Closed-walk bounds for the Kitaev model on a modulated hyperoctagon lattice, K = (3, 1, 2, 1)

Spins 1/2, with their three Pauli matrices Γ, sit on an infinite hyperoctagon lattice with a periodic pattern of couplings. Its 3D cell has eight sites (A1 to A3, B1 to B3, C, D), and C(1,−1,0) is C shifted by (1,−1,0) cells. Each cell's twelve bonds form four classes of equivalent bonds:
class 1, K₁ = 3: A1–B1, A2–B2, A3–B3 (making dimers)
class 2, K₂ = 1: A1–C, A2–C(1,−1,0), A3–C(0,−1,1) (making three-arm stars)
class 3, K₃ = 2: A1–B2(−1,0,0), A2–B3(0,0,−1), A3–B1(0,−1,0) (making dimers)
class 4, K₄ = 1: B1–D, B2–D, B3–D (making three-arm stars)
At these couplings classes 2 and 4 are also equivalent to each other, but only symmetries that keep each class are used.
A site uses a different Γ for each of its bonds in H = Σ K ΓᵢΓⱼ. Bound the ground-state energy per site, e, without assuming a flux sector.

Bounds are rounded outwards (lower ones down, upper ones up). Gaps come from the printed bounds.

Kitaev's mapping turns H into free Majorana fermions with conserved bond signs uᵢⱼ = −uⱼᵢ = ±1. For the best signs, e = −⟨|ε|⟩/2, averaged over the eigenvalues ε of Mᵢⱼ = iKuᵢⱼ. Row sums show |ε| ≤ 6. The moments μₙ = ⟨εⁿ⟩ count closed walks, and odd loops cancel against their reverses. Let w₁, w₂, w₃, w₄ be the mean product of iu around these loops, from −1 (π flux) to 1:
w₁: A1–B1–D–B2–A2–B3(0,0,−1)–A3(0,0,−1)–C(0,−1,0)–A2(−1,0,0)–B2(−1,0,0), three decagons a cell
w₂: A1–B1–A3(0,1,0)–C(0,0,1)–A1(0,0,1)–B2(−1,0,1)–A2(−1,0,1)–B3(−1,0,0)–D(−1,0,0)–B2(−1,0,0), three decagons a cell
w₃: A1–B1–D–B2–A1(1,0,0)–C(1,0,0)–A2(0,1,0)–B3(0,1,−1)–A3(0,1,−1)–C, three decagons a cell
w₄: A1–B1–D–B2–A2–B3(0,0,−1)–D(0,0,−1)–B1(0,0,−1)–A3(0,1,−1)–C, three decagons a cell
With ΣK² = 14 at A1, 14 at B1, 3 at C and 3 at D,
  μ₂ = 45/4
  μ₄ = 897/4
  μ₆ = 10113/2
  μ₈ = 482145/4
  μ₁₀ = 11864085/4 + 2430w₁ + 1080w₂ + 270w₃ + 270w₄
  μ₁₂ = 149034327/2 + 204120w₁ + 103680w₂ + 24300w₃ + 24300w₄
  μ₁₄ = 7600392621/4 + 11080314w₁ + 6187104w₂ + 1401624w₃ + 1401624w₄ + 32130v
where −1 ≤ v ≤ 1 averages the twelve further loops a cell that 14 steps can trace.

Cauchy–Schwarz gives e ≥ −√μ₂/2 ≥ −1.6771. An even polynomial that touches t = |ε| from above at 2 and 5 uses more:
  5900 + 2211t² − 68t⁴ + t⁶ − 6860t = (t − 2)²(t − 5)²(59 + 14t + t²) ≥ 0.
Averaging gives 6860⟨|ε|⟩ ≤ 82325/4 for any flux. So e ≥ −16465/10976 > −1.5001.

For a trial sector, take u = 1 along each bond as listed, but −1 on A3–B3, A1–C and B2–D, repeated in every cell. Then w₁ = 1, w₂ = 1, w₃ = 1 and w₄ = 1, and this sector has μ₄ = 897/4 and μ₆ = 10113/2. Hölder's inequality gives e ≤ −√(μ₂³/μ₄)/2 ≤ −1.2598, and polynomials under |ε| of degree 8, 12, 16, 20 and 32 give −1.3577, −1.3883, −1.4013, −1.4092 and −1.4223. An uncertified band sum is −1.4320.

Any even polynomial above |ε| on [0, 6] bounds e from below once every loop is given its worst flux. A linear program picks one of each degree, and Sturm's theorem checks it. The last two columns describe the uncertified optimum, and like the gap they use the loop relations.
degree | loop types | e ≥ | with loop relations | relative gap to −1.4223 | touches at t | w₁, w₂, w₃, w₄
2 | 0 | −1.6771 | −1.6771 | 18% | 3.4 | –
4 | 0 | −1.5780 | −1.5780 | 11% | 2.7, 6.0 | –
6 | 0 | −1.4954 | −1.4954 | 5.1% | 1.7, 4.8 | –
8 | 0 | −1.4810 | −1.4810 | 4.1% | 1.5, 4.6, 6.0 | –
10 | 4 | −1.4615 | −1.4615 | 2.8% | 1.2, 3.7, 5.1 | 1, 1, 1, 1
12 | 4 | −1.4563 | −1.4563 | 2.4% | 1.1, 3.5, 5.0, 6.0 | 1, 1, 1, 1
14 | 8 | −1.4484 | −1.4484 | 1.8% | 0.9, 2.9, 4.5, 5.2 | 1, 1, 1, 1
16 | 36 | −1.4464 | −1.4456 | 1.6% | 0.8, 2.7, 4.3, 5.1, 6.0 | 1, 1, 1, 1
18 | 100 | −1.4428 | −1.4414 | 1.3% | 0.7, 2.4, 3.8, 4.8, 5.3 | 1, 1, 1, 1
20 | 220 | −1.4419 | −1.4402 | 1.3% | 0.7, 2.3, 3.7, 4.7, 5.3, 6.0 | 1, 1, 1, 1
The 7544 loop relations at degree 20 are among the linear inequalities that follow when two loops' signs fix that of a third.

The best lower bound is the table's entry for degree 20 with loop relations, from a separate polynomial that isn't printed. So −1.4402 ≤ e ≤ −1.4223. The 0.0179 between the bounds is too wide for this energy argument to fix the sign of w₁, w₂ or w₃. Only w₁, w₂ and w₃ were tested in this way.